Temple's inequality for a linear rotor in an axial field

(a) A linear rotor has H = L² + V with V = −2 cos²θ − (1/2) cos⁴θ, in units of its rotational constant. E₀ is its lowest energy with L_z = 1. Enclose E₀ from the mean and variance of H in simple states, with a proved bound on the next level.
(b) As in (a), with V = −2 cos²θ − cos⁴θ.
(c) As in (a), with V = −2 cos²θ − 2 cos⁴θ.

Bounds are rounded outwards (lower ones down, upper ones up), and energy variances are rounded up. Gaps and percentages come from the rounded numbers as printed.

(a) Writing ψ = f(θ) sin θ e^(iϕ) turns H into −∇² + V on f, where ∇²f = f″ + 3f′ cot θ, with weight sin³θ, and V gains the constant 2. With c = cos θ ∈ [−1, 1] and the constant 2 included, V = −c⁴/2 − 2c² + 2.

Let E₁ be the next level in this sector. Without V, level n is n(n + 3). Since
  V + 1/2 = −c⁴/2 − 2c² + 5/2 = (1 − c²)(c²/2 + 5/2) ≥ 0
min–max gives E₁ ≥ 4 − 1/2 = 7/2.

If E₁ ≥ ρ, then (H − E₀)(H − ρ) ≥ 0, so a state of mean energy η < ρ and variance σ² gives Temple's bounds η − σ²/(ρ − η) ≤ E₀ ≤ η. Take ρ = 7/2.

For f = 1 + c²/4, (H − 2)f = −c⁶/8 − c⁴ + c²/2 − 1/2. Averaging over the normalized measure, ⟨cⁿ⁺²⟩/⟨cⁿ⟩ = (n + 1)/(n + 5) and odd moments vanish, so ⟨c²⟩ = 1/5, ⟨c⁴⟩ = 3/35, ⟨c⁶⟩ = 1/21, ⟨c⁸⟩ = 1/33, ⟨c¹⁰⟩ = 3/143 and ⟨c¹²⟩ = 1/65. Then
  ‖f‖² = ⟨c⁴/16 + c²/2 + 1⟩ = 3/560 + 1/10 + 1 = 619/560
  (f, (H − 2)f) = ⟨−c⁸/32 − 3c⁶/8 − 7c⁴/8 + 3c²/8 − 1/2⟩ = −1/1056 − 1/56 − 3/40 + 3/40 − 1/2 = −3835/7392
  ‖(H − 2)f‖² = ⟨c¹²/64 + c¹⁰/4 + 7c⁸/8 − 7c⁶/8 + 5c⁴/4 − c²/2 + 1/4⟩ = 1/4160 + 3/572 + 7/264 − 1/24 + 3/28 − 1/10 + 1/4 = 47563/192192
so η = 2 + (−3835/7392)/(619/560) = 62533/40854 and σ² = (47563/192192)/(619/560) − (19175/40854)² < 0.0036. Thus E₀ ≥ 62533/40854 − 0.0036/(7/2 − 62533/40854) > 1.52881.

So 1.52881 ≤ E₀ ≤ 1.53065, a gap of 0.046% of the height above the bottom of the well (4.03). Numerically (uncertified) E₀ ≈ 1.530476. On the same scale the lower bound misses it by 0.041%, and the upper by 0.0043%. With the numerical E₁ ≈ 5.000 for ρ, this state would give about 1.529608 (uncertified).

(b) With c = cos θ ∈ [−1, 1] and the constant 2 included, V = −c⁴ − 2c² + 2.

Without V, level n is n(n + 3). Since
  V + 1 = −c⁴ − 2c² + 3 = (1 − c²)(c² + 3) ≥ 0
min–max gives E₁ ≥ 4 − 1 = 3.

Take ρ = 3.

For f = 1 + c²/3, (H − 1)f = −c⁶/3 − 5c⁴/3 + 5c²/3 + 1/3. Averaging over the normalized measure, ⟨cⁿ⁺²⟩/⟨cⁿ⟩ = (n + 1)/(n + 5) and odd moments vanish, so ⟨c²⟩ = 1/5, ⟨c⁴⟩ = 3/35, ⟨c⁶⟩ = 1/21, ⟨c⁸⟩ = 1/33, ⟨c¹⁰⟩ = 3/143 and ⟨c¹²⟩ = 1/65. Then
  ‖f‖² = ⟨c⁴/9 + 2c²/3 + 1⟩ = 1/105 + 2/15 + 1 = 8/7
  (f, (H − 1)f) = ⟨−c⁸/9 − 8c⁶/9 − 10c⁴/9 + 16c²/9 + 1/3⟩ = −1/297 − 8/189 − 2/21 + 16/45 + 1/3 = 5696/10395
  ‖(H − 1)f‖² = ⟨c¹²/9 + 10c¹⁰/9 + 5c⁸/3 − 52c⁶/9 + 5c⁴/3 + 10c²/9 + 1/9⟩ = 1/585 + 10/429 + 5/99 − 52/189 + 1/7 + 2/9 + 1/9 = 37376/135135
so η = 1 + (5696/10395)/(8/7) = 2197/1485 and σ² = (37376/135135)/(8/7) − (712/1485)² < 0.0122. Thus E₀ ≥ 2197/1485 − 0.0122/(3 − 2197/1485) > 1.4714.

So 1.4714 ≤ E₀ ≤ 1.4795, a gap of 0.18% of the height above the bottom of the well (4.48). Numerically (uncertified) E₀ ≈ 1.47887. On the same scale the lower bound misses it by 0.17%, and the upper by 0.014%. With the numerical E₁ ≈ 4.871 for ρ, this state would give about 1.47586 (uncertified).

(c) With c = cos θ ∈ [−1, 1] and the constant 2 included, V = −2c⁴ − 2c² + 2.

Without V, level n is n(n + 3). Since
  V + 2 = −2c⁴ − 2c² + 4 = (1 − c²)(2c² + 4) ≥ 0
min–max gives E₁ ≥ 4 − 2 = 2.

Take ρ = 2.

For f = 1 + c²/3, (H − 1)f = −2c⁶/3 − 8c⁴/3 + 5c²/3 + 1/3. Averaging over the normalized measure, ⟨cⁿ⁺²⟩/⟨cⁿ⟩ = (n + 1)/(n + 5) and odd moments vanish, so ⟨c²⟩ = 1/5, ⟨c⁴⟩ = 3/35, ⟨c⁶⟩ = 1/21, ⟨c⁸⟩ = 1/33, ⟨c¹⁰⟩ = 3/143 and ⟨c¹²⟩ = 1/65. Then
  ‖f‖² = ⟨c⁴/9 + 2c²/3 + 1⟩ = 1/105 + 2/15 + 1 = 8/7
  (f, (H − 1)f) = ⟨−2c⁸/9 − 14c⁶/9 − 19c⁴/9 + 16c²/9 + 1/3⟩ = −2/297 − 2/27 − 19/105 + 16/45 + 1/3 = 296/693
  ‖(H − 1)f‖² = ⟨4c¹²/9 + 32c¹⁰/9 + 44c⁸/9 − 28c⁶/3 + c⁴ + 10c²/9 + 1/9⟩ = 4/585 + 32/429 + 4/27 − 4/9 + 3/35 + 2/9 + 1/9 = 27592/135135
so η = 1 + (296/693)/(8/7) = 136/99 and σ² = (27592/135135)/(8/7) − (37/99)² < 0.039. Thus E₀ ≥ 136/99 − 0.039/(2 − 136/99) > 1.3114.

So 1.3114 ≤ E₀ ≤ 1.3738, a gap of 1.2% of the height above the bottom of the well (5.37). Numerically (uncertified) E₀ ≈ 1.37130. On the same scale the lower bound misses it by 1.1%, and the upper by 0.047%. With the numerical E₁ ≈ 4.608 for ρ, this state would give about 1.36168 (uncertified).